Weighted clusters for the SU(4) Heisenberg model on a 1/3-depleted triangular lattice, J = (1, 1, 1, 1)

SU(4) spins, each with four colours, sit on an infinite triangular lattice with 1/3 of its sites removed. Its 2D cell has eight sites (A1 to A4, B1 to B4), and B3(0,1) is B3 shifted by (0,1) cells. Each cell's 14 bonds form four symmetry classes:
class 1, J₁ = 1: A1–B2, A2–B4, A3–B1, A4–B3 (making dimers)
class 2, J₂ = 1: A1–A3, A2–A4 (making dimers)
class 3, J₃ = 1: A1–B1, A2–B3, A3–B2, A4–B4 (making dimers)
class 4, J₄ = 1: A1–B3(0,1), A2–B1, A3–B4(1,0), A4–B2(−1,−1) (making dimers)
H = Σ J Pᵢⱼ counts each bond once. Pᵢⱼ swaps two sites' colours. Bound the ground-state energy per site, e.

Bounds are rounded outwards (lower ones down, upper ones up). Gaps and percentages come from the printed numbers.

Let p₁, p₂, p₃, p₄ be the means of ⟨P⟩ over each class. Then e = 0.5 p₁ + 0.25 p₂ + 0.5 p₃ + 0.5 p₄. The contents of Young diagrams with at most four rows show p₁ ≥ −1 on a bond, p₃ ≥ −1 on a bond, p₄ ≥ −1 on a bond and p₁ + p₂ + p₃ + p₄ ≥ −3 on a four-arm star (A1, A3, B1, B2, B3(0,1)). Multiplying by 0.25, 0.25, 0.25 and 0.25 and summing gives e ≥ −1.5000.

Any state bounds e from above. These repeat a unit along the given cell vectors, perhaps with commuting or disjoint gates on top, so that interval arithmetic can evaluate them on the infinite lattice.
optimized unit | repeated by | e ≤
eight unentangled spins | (1,0) (0,1) | 10⁻⁶
two 8-site clusters | (2,0) (0,1) | −1.1439
two 8-site clusters joined by six 2-site gates | (2,0) (0,1) | −1.1439

For Anderson's cluster bound, spread one cell's total couplings, 4 for p₁, 2 for p₂, 4 for p₃ and 4 for p₄, over the matching terms in a cluster, to make an operator W. Averaged over its symmetry copies, ⟨W⟩ = 8e in the ground state, so e ≥ λ/8 for its lowest eigenvalue λ. The weights can be tuned, and other terms added with weights that cancel over equivalent places, since neither changes that average. These are four of 28 clusters tried with tuned weights, each the best trade-off of bound and simplicity in its size range, except II, picked as a weaker contrast:
I, A1 with its four neighbours and one further site: A1, A3, B1, B2, B3(0,1), A4(1,1)
II, a class-2 bond with two of its four neighbours and two further sites: A1, A3, B1, B2, A2, A4(1,1)
III, a class-2 bond with its four neighbours and two further sites: A1, A3, B1, B2, B3(0,1), B4(1,0), A2, A4(1,1)
IV, a class-2 bond with its four neighbours and four further sites: A1, A3, B1, B2, B3(0,1), B4(1,0), A2, A4(1,1), A2(1,0), A4(0,1)

The table has certified lower bounds on e, with the number of free weights in brackets. The gap is from a row's best bound to the best trial state's energy, relative to 1.5814, that state's depth below the infinite-temperature energy 0.4375.
cluster | sites | bonds by class | equal weights | tuned weights | added pair terms | added three-site terms | gap | seconds
I | 6 | 2+1+2+2 | −1.3196 | −1.2646 (3) | none free | −1.2646 (5) | 7.6% | 0.3
II | 6 | 2+1+2+2 | −1.3978 | none free | none free | none free | 16% | 0.1
III | 8 | 2+1+2+4 | −1.2375 | −1.2274 (1) | none free | none free | 5.3% | 0.5
IV | 10 | 4+1+2+4 | −1.2678 | −1.2205 (2) | −1.2204 (3) | not run | 4.8% | 5
On IV, tuned weights close 38% of the gap from −1.2678 and added pair terms 0.081%.

Number the sites of III from 1 to 8. Each row's terms share its weight evenly.
for | terms | equal weight | mean in a ground state of that W | tuned weight
p₁ | 1–4, 2–3 | 4 | −0.897 | 4
p₂ | 1–2 | 2 | −0.896 | 2
p₃ | 1–3, 2–4 | 4 | −0.897 | 4
p₄ | 1–5, 2–6 | 2 | −0.116 | 2.7
p₄ | 3–7, 4–8 | 2 | −0.350 | 1.3
Equal weights let p₄ be −0.350 on 3–7 but −0.116 on the equivalent 1–5. Tuning gives these two terms the weights 0.65 and 1.4, and both means become −0.193 in a mixture of the tuned W's lowest states. For the Young diagrams [2,2,2,2], [3,3,1,1], [3,2,2,1], [4,2,1,1], [5,1,1,1], W's lowest levels are −9.8186, −9.7575, −9.7516, −9.6766, −9.4904, and no other sector goes below the least of them. With these rounded weights, interval Cholesky factorization proves W ≥ −9.8187, so e ≥ −1.2274.

The best lower bound is the table's entry for IV with added pair terms, whose certificate isn't printed. So −1.2204 ≤ e ≤ −1.1439, which is 1.1439 to 1.2204 below the unentangled state's 0. Diagonalizing 8 sites with periods (1,0) (0,1) gives an uncertified −1.2273, which the lower bound rules out for the infinite lattice.
uncertified mean | optimum of cluster IV | best trial state | difference × coefficient in e
p₁ | −0.9161 | −0.9845 | −0.0342
p₂ | −0.8727 | −0.9837 | −0.0278
p₃ | −0.9304 | −0.9845 | −0.0271
p₄ | −0.1580 | 0.1728 | 0.1654
The last column adds up to 0.0763, which differs from cluster IV's gap of 0.0765 owing to rounding.

Retuning cluster III, without added terms, at other values of J₂ gives these bounds, beside its uncertified means:
J₂ | e ≥ | p₁ | p₂ | p₃ | p₄
0.25 | −1.0910 | −0.81 | −0.49 | −0.81 | −0.51
0.5 | −1.1286 | −0.87 | −0.69 | −0.87 | −0.35
0.75 | −1.1755 | −0.90 | −0.80 | −0.90 | −0.26
1.25 | −1.2821 | −0.93 | −0.89 | −0.93 | −0.15
1.5 | −1.3387 | −0.94 | −0.92 | −0.94 | −0.12
2 | −1.4551 | −0.94 | −0.94 | −0.94 | −0.08
Used as a trial state at another J₂, the original ground state has energy e + (0.25 p₂)(J₂ − 1), which can't be below that row's bound. Since e ≤ −1.1439, J₂ = 0.25 gives p₂ ≤ (−1.0910 + 1.1439)/(−0.1875) ≤ −0.282.